Spin conditions in density-matrix bounds: H₂AsBr with As–H at 2.2 Å, (6e, 6o)

The model geometry is Cs, with these bond lengths in Å: As–Br 2.35; each As–H 1.53. Angles: H1–As–H2 91°, H1–As–Br 95°. From there As–H1 and As–H2 are set to 2.2 Å, the pieces moving rigidly. H is the Coulomb Hamiltonian of 6 electrons in the 6 natural orbitals of a CASSCF/cc-pVDZ solution, averaged equally over ³A′ and ¹A′, with 32 inner orbitals (23 a′, 9 a″) kept full. This finite model is defined by its integrals in double precision, and its lower bounds say nothing about the continuum.

Orbitals (Cs labels; main atomic weights):
1 (a′): on As; As 4s 67%, As 4p 18%
2 (a″): σ(As–H); H 1s 50%, As 4p 48%
3 (a′): σ(As–H); As 4p 52%, H 1s 45%
4 (a′): σ*(As–H); H 1s 50%, As 4p 46%
5 (a″): σ*(As–H); H 1s 49%, As 4p 48%
6 (a′): σ*(As–Br); As 4p 46%, Br 4p 19%, non-valence 30%

The determinant Φ with occupations |221100⟩ and unpaired spins up lies at −4807.4627 hartree. E is H's lowest triplet eigenvalue, in millihartree (mEh) from there, and −E will be called the correlation energy. How much does each way of imposing the spin tighten the lower bound, and can the bounds order the triplet and the singlet of this H?

Energy bounds are rounded outwards (lower ones down, upper ones up), unless marked ≈. The gaps and percentages that follow come from the printed numbers.

⟨H⟩ is linear in the one- and two-electron density matrices (the moments), so its minimum under conditions that every state obeys is a lower bound, here certified in interval arithmetic. The minimizing moments are called the optimum. With annihilators a, occupations n = a†a and their total N, ⟨B†B⟩ ≥ 0 for any linear combination B of monomials aa (D), a†a† (Q) or a†a (G). For aaa (T1) or a†aa (T2), the three-electron terms cancel in ⟨B†B + BB†⟩ ≥ 0. T2′ is ⟨B†B + CC†⟩ ≥ 0, where C is of type a†aa and B adds single annihilators to it.

Full CI (93 ³A′ functions) gives a state Ψ with the leading weights |221100⟩ 0.482, |212010⟩ 0.410, |201120⟩ 0.044, |210210⟩ 0.042, |122001⟩ 0.0036, |021102⟩ 0.0030 and occupations 1.973, 1.446, 1.375, 0.625, 0.557, 0.025. With such a weight, Φ may lie well above the Hartree–Fock determinant, which would make relative gaps look smaller. Ψ proves E ≤ −125.221 and is numerically exact, so a lower bound's gap to that is its own slack. The lowest singlet (¹A′, led by |222000⟩ 0.824, |211110⟩ 0.073) is at most −213.338, the lowest quintet (⁵A′, led by |211110⟩ 0.975, |011112⟩ 0.0064) is at most −35.5 and the lowest septet (⁷A′, led by |111111⟩ 1.00) is at most 316.8.

With only ⟨X(N − 6)⟩ = 0, for X = 1 or a†a, every spin is admitted, so the singlet caps the bound at −213.338. ⟨X(S_z − 1)⟩ = 0 admits every S ≥ 1. ⟨S²⟩ = 2 on spin-averaged moments admits mixtures, such as 2/3 singlet and 1/3 quintet (2/3×0 + 1/3×6 = 2). Those trial states give 2/3×(−213.338) + 1/3×(−35.5) ≈ −154.1, which is below E and caps that bound. One can also fix ⟨S²⟩ together with any S_z of the triplet. In the top component, S_z = 1, which is Ψ's and has 4 ↑ and 2 ↓ electrons, ⟨S₋S₊⟩ = 2 − 1×2 = 0, so ⟨XS₊⟩ = 0 as well.

Lower bounds on E, with gaps over the correlation energy:
imposed | moments | DQG | DQG+T1 | DQG+T1+T2′ | seconds | ⟨S²⟩ at DQG
no spin | 204 | −220.0 (76%) | −214.6 (71%) | −213.5 (70%) | 0.04/0.07/0.4 | 0.03
S², averaged | 204 | −173.7 (39%) | −157.5 (26%) | −155.4 (24%) | 0.04/0.07/0.3 | 2.00
S_z = 1 alone | 500 | −129.29 (3.2%) | −125.904 (0.55%) | −125.308 (0.069%) | 0.1/0.2/1.7 | 2.00
S², S_z = 0 | 500 | −173.7 (39%) | −157.3 (26%) | −155.4 (24%) | 0.1/0.2/1.4 | 2.00
S², S_z = 1, S₊ | 500 | −129.17 (3.2%) | −125.881 (0.53%) | −125.294 (0.058%) | 0.1/0.2/1.7 | 2.00

The top component closes 92% of the averaged DQG gap. In a true triplet, the projection theorem gives that component's n↑, n↓ = n/2 ± 1/2 ⟨s·S⟩ for an orbital with occupation n and spin s. At the DQG optima (uncertified):
orbital | n↑, n↓ in Ψ | top component | averaged n | averaged ⟨s·S⟩ | implied n↑, n↓
1 | 0.991, 0.982 | 0.987, 0.977 | 1.953 | 0.022 | 0.988, 0.966
2 | 0.953, 0.493 | 0.952, 0.500 | 1.570 | 0.486 | 1.028, 0.542
3 | 0.955, 0.420 | 0.954, 0.413 | 1.569 | 0.491 | 1.030, 0.539
4 | 0.579, 0.046 | 0.581, 0.047 | 0.431 | 0.483 | 0.457, −0.026
5 | 0.508, 0.050 | 0.505, 0.049 | 0.431 | 0.485 | 0.458, −0.027
6 | 0.015, 0.009 | 0.020, 0.013 | 0.046 | 0.033 | 0.040, 0.007
No triplet has n₂↑ = 1.028, n₃↑ = 1.030, n₄↓ = −0.026 or n₅↓ = −0.027.

Even in the top component, the DQG optimum violates T1, for example on orbitals 1 [on As], 3 [σ(As–H)], 4 [σ*(As–H)] and 6 [σ*(As–Br)]. Take B₁ = a₄↑a₁↓a₁↑, B₂ = a₆↑a₃↓a₁↑ and B₃ = a₆↓a₄↑a₁↑ (braces are anticommutators).
rounded mean of | Ψ | DQG
{B₁†, B₁} = n₁↑n₁↓n₄↑ + (1−n₁↑)(1−n₁↓)(1−n₄↑) = 1 − n₁↑ − n₁↓ − n₄↑ + n₁↑n₁↓ + n₁↑n₄↑ + n₁↓n₄↑ | 0.5719 | 0.5718
{B₂†, B₂} = n₁↑n₃↓n₆↑ + (1−n₁↑)(1−n₃↓)(1−n₆↑) | 0.0069 | 0.0046
{B₃†, B₃} = n₁↑n₄↑n₆↓ + (1−n₁↑)(1−n₄↑)(1−n₆↓) | 0.0009 | 0.0002
{B₁†, B₂} = [n₁↑ + (1−n₁↑)]a†₁↓a†₄↑a₆↑a₃↓ = a†₁↓a†₄↑a₆↑a₃↓ | 0.0525 | 0.0534
{B₁†, B₃} = −[n₁↑n₄↑ − (1−n₁↑)(1−n₄↑)]a†₁↓a₆↓ = (1 − n₁↑ − n₄↑)a†₁↓a₆↓ | −0.0054 | −0.0058
{B₂†, B₃} = [n₁↑ + (1−n₁↑)]a†₃↓a†₆↑a₆↓a₄↑ = a†₃↓a†₆↑a₆↓a₄↑ | −0.0001 | 0.0013
For B = B₁ − 7B₂ + 6B₃, the last column gives ⟨B†B + BB†⟩ = 0.5718 + 49×0.0046 + 36×0.0002 − 14×0.0534 − 12×0.0058 − 84×0.0013 = −0.1220, against 0.1510 in Ψ. Alone, this 3×3 block gives E ≥ −129.15, closing 0.5% of the gap.

There too, the DQG optimum violates T2, for example on orbitals 1 [on As], 2 [σ(As–H)], 5 [σ*(As–H)] and 6 [σ*(As–Br)]. Take B₁ = a†₁↓a₆↓a₂↑, B₂ = a†₁↓a₅↓a₁↑ and B₃ = a†₂↓a₆↓a₁↑.
rounded mean of | Ψ | DQG
{B₁†, B₁} = (1−n₁↓)n₂↑n₆↓ + n₁↓(1−n₂↑)(1−n₆↓) = n₁↓ − n₁↓n₂↑ − n₁↓n₆↓ + n₂↑n₆↓ | 0.0524 | 0.0519
{B₂†, B₂} = n₁↑(1−n₁↓)n₅↓ + (1−n₁↑)n₁↓(1−n₅↓) | 0.0059 | 0.0055
{B₃†, B₃} = n₁↑(1−n₂↓)n₆↓ + (1−n₁↑)n₂↓(1−n₆↓) | 0.0015 | 0.0006
{B₁†, B₂} = [(1−n₁↓) + n₁↓]a†₂↑a†₆↓a₅↓a₁↑ = a†₂↑a†₆↓a₅↓a₁↑ | 0.0095 | 0.0125
{B₁†, B₃} = −[n₆↓ + (1−n₆↓)]a†₂↑a†₂↓a₁↓a₁↑ = −a†₂↑a†₂↓a₁↓a₁↑ | −0.0036 | −0.0057
{B₂†, B₃} = −[n₁↑ + (1−n₁↑)]a†₂↓a†₅↓a₆↓a₁↓ = −a†₂↓a†₅↓a₆↓a₁↓ | −0.0004 | 0.0000
For B = B₁ − 2B₂ + 4B₃, the last column gives ⟨B†B + BB†⟩ = 0.0519 + 4×0.0055 + 16×0.0006 − 4×0.0125 − 8×0.0057 − 16×0.0000 = −0.0121, against 0.0396 in Ψ. Alone, this 3×3 block gains next to nothing.

With averaged moments, the DQG optimum violates T1, for example on orbitals 2, 3 [σ(As–H)] and 4 [σ*(As–H)]. Take B₁ = a₄↑a₂↓a₂↑ and B₂ = a₄↑a₃↓a₃↑.
rounded mean of | averaged Ψ | DQG
{B₁†, B₁} = n₂↑n₂↓n₄↑ + (1−n₂↑)(1−n₂↓)(1−n₄↑) = 1 − n₂↑ − n₂↓ − n₄↑ + n₂↑n₂↓ + n₂↑n₄↑ + n₂↓n₄↑ | 0.267 | 0.003
{B₂†, B₂} = n₃↑n₃↓n₄↑ + (1−n₃↑)(1−n₃↓)(1−n₄↑) | 0.002 | −0.001
{B₁†, B₂} = [n₄↑ + (1−n₄↑)]a†₂↑a†₂↓a₃↓a₃↑ = a†₂↑a†₂↓a₃↓a₃↑ | 0.000 | 0.039
The last column's −0.001 for B₂ is already impossible, and the cross term makes it worse. For B = B₁ − B₂, ⟨B†B + BB†⟩ = 0.003 − 0.001 − 2×0.039 = −0.076, against 0.269 in the averaged Ψ.

The singlet is bounded with averaged moments and ⟨S²⟩ = 0. With the top component's bounds and the two trial energies, that encloses its height above the triplet.
conditions | singlet ≥ | at least | at most
DQG | −219.69 | −219.69 − (−125.221) = −94.469 | −213.338 − (−129.17) = −84.168
DQG+T1 | −214.431 | −214.431 − (−125.221) = −89.210 | −213.338 − (−125.881) = −87.457
DQG+T1+T2′ | −213.442 | −213.442 − (−125.221) = −88.221 | −213.338 − (−125.294) = −88.044
DQG proves that the singlet is the lower of the two in these orbitals, and the last rung pins the splitting to a width of 0.177, or 0.20% of the trial energies' difference.